Width of the first band of the optical superlattice −6 cos 4x + 12 cos 6x

An atom on the infinite line has H = −d²/dx² + V with V = −6 cos 4x + 12 cos 6x, of period π, in recoil units. Bound the width of band 1, counting the lowest as 1.

Bounds are rounded outwards (lower ones down, upper ones up). Percentages, and bounds on the width for this V, come from the printed numbers.

V is even, so by Floquet theory gap n lies between the levels aₙ and bₙ that grow out of cos nx and sin nx. Band 1 runs from a₀ to min(a₁, b₁), and bounding all three as below shows that these are a₀ and b₁. Adding the amplitudes gives V ≥ v = −18.

a₀ is the lowest level among 1, cos 2x, cos 4x, …, where
V × 1 = −6 cos 4x + 12 cos 6x
V cos 2x = −3 cos 2x + 6 cos 4x − 3 cos 6x + 6 cos 8x
V cos 4x = −3 + 6 cos 2x − 3 cos 8x + 6 cos 10x
V cos 6x = 6 − 3 cos 2x − 3 cos 10x + 6 cos 12x
V cos 8x = 6 cos 2x − 3 cos 4x − 3 cos 12x + 6 cos 14x
Twice the mean of f(H − E)g, for f and g up to cos 8x, is the matrix

  [−2E, 0, −6, 12, 0]
  [0, 1 − E, 6, −3, 6]
  [−6, 6, 16 − E, 0, −3]
  [12, −3, 0, 36 − E, 0]
  [0, 6, −3, 0, 64 − E]

At E = −4.21 its pivots in Gaussian elimination (exact in sign) are 8.42, 5.21, 9.02, 5.41 and −0.769. As one is negative, min–max gives a₀ < −4.21. On the omitted waves H − E ≥ q² + v − E, where q ≥ 10 is the wave number. So the Schur complement is at least the matrix minus Σ uuᵀ/(q² + v − E), with u each wave's column of couplings. For the lower bound take E = −4.31:

omitted | u | denominator
cos 10x | (0, 0, 6, −3, 0) | 100 − 18 + 4.31 = 86.31
cos 12x | (0, 0, 0, 6, −3) | 144 − 18 + 4.31 = 130.31
cos 14x | (0, 0, 0, 0, 6) | 196 − 18 + 4.31 = 182.31

The entries that change are
(3, 3): 20.31 − 36/86.31 ≈ 19.89290
(3, 4): 0 + 18/86.31 ≈ 0.20855
(4, 4): 40.31 − 9/86.31 − 36/130.31 ≈ 39.92946
(4, 5): 0 + 18/130.31 ≈ 0.13813
(5, 5): 68.31 − 9/130.31 − 36/182.31 ≈ 68.04347

The pivots become 8.62, 5.31, 8.94, 5.55 and 0.853. As none is negative, a₀ ≥ −4.31.

b₁ is the lowest level among sin x, sin 3x, sin 5x, …, where
V sin x = 3 sin 3x − 9 sin 5x + 6 sin 7x
V sin 3x = 3 sin x − 6 sin 3x − 3 sin 7x + 6 sin 9x
V sin 5x = −9 sin x − 3 sin 9x + 6 sin 11x
V sin 7x = 6 sin x − 3 sin 3x − 3 sin 11x + 6 sin 13x
V sin 9x = 6 sin 3x − 3 sin 5x − 3 sin 13x + 6 sin 15x
Up to sin 9x the matrix is

  [1 − E, 3, −9, 6, 0]
  [3, 3 − E, 0, −3, 6]
  [−9, 0, 25 − E, 0, −3]
  [6, −3, 0, 49 − E, 0]
  [0, 6, −3, 0, 81 − E]

At E = −4.21 its pivots are 5.21, 5.48, 8.76, 7.76 and −0.187. As one is negative, b₁ < −4.21. For the lower bound take E = −4.26:

omitted | u | denominator
sin 11x | (0, 0, 6, −3, 0) | 121 − 18 + 4.26 = 107.26
sin 13x | (0, 0, 0, 6, −3) | 169 − 18 + 4.26 = 155.26
sin 15x | (0, 0, 0, 0, 6) | 225 − 18 + 4.26 = 211.26

The entries that change are
(3, 3): 29.26 − 36/107.26 ≈ 28.9244
(3, 4): 0 + 18/107.26 ≈ 0.1678
(4, 4): 53.26 − 9/107.26 − 36/155.26 ≈ 52.9442
(4, 5): 0 + 18/155.26 ≈ 0.1159
(5, 5): 85.26 − 9/155.26 − 36/211.26 ≈ 85.0316

The pivots become 5.26, 5.55, 8.78, 8.12 and 4.98. As none is negative, b₁ ≥ −4.26.

So −0.05 ≤ b₁ − a₀ ≤ 0.1, which gives no useful lower bound on the width. With other numbers of waves in each sector:

waves | a₀ | b₁ | uncertainty/width | time
1 | [−15, 1] | [−11, 2] | 6.4×10⁴% | 2 ms
2 | [−9.4, 0.1] | [−7.1, −1.1] | 3.4×10⁴% | 2 ms
3 | [−5.6, −2.3] | [−4.7, −3.2] | 1.1×10⁴% | 2 ms
4 | [−4.41, −3.95] | [−4.29, −4.07] | 1493% | 2 ms
5 | [−4.307, −4.213] | [−4.252, −4.210] | 299% | 2 ms
6 | [−4.294, −4.277] | [−4.2463, −4.2411] | 49% | 2 ms
7 | [−4.2915, −4.2900] | [−4.24580, −4.24534] | 4.3% | 2 ms
8 | [−4.29131, −4.29115] | [−4.245762, −4.245714] | 0.46% | 2 ms
9 | [−4.291296, −4.291281] | [−4.2457589, −4.2457554] | 0.041% | 2 ms
10 | [−4.29129474, −4.29129401] | [−4.24575869, −4.24575849] | 0.0020% | 3 ms
11 | [−4.29129471, −4.29129465] | [−4.24575868, −4.24575866] | 0.00018% | 2 ms

The width therefore lies in [0.04553597, 0.04553605], about 4.6% of the free value 1 − 0. Against b₁ ≈ −4.24576, the upper bound from five waves, −4.21030, is 0.03546 too high and the lower one, −4.25137, is 0.00561 too low. Using the smallest denominator throughout would leave it 0.00798 too low. Aronszajn's projection of V − v on the same waves leaves it 0.00331 too low.

A band's Wannier function is centred on x = 0 if its two edges have the same parity, and on π/2 otherwise (Kohn, Zak). Certified with up to 24 waves, and rounded outwards:

band | bottom | top | centre
1 | a₀ ≥ −4.292 | b₁ ≤ −4.245 | π/2
2 | a₁ ≥ −0.559 | a₂ ≤ −0.289 | 0
3 | b₂ ≥ 3.438 | b₃ ≤ 3.932 | 0

Changing one amplitude:

amplitude of cos 6x | width of band 1
−12 | [0.0455, 0.0456]
0 | [0.723, 0.724]
6 | [0.168, 0.169]
12 | [0.0455, 0.0456]
24 | [0.00448, 0.00449]
36 | [0.000565, 0.000566]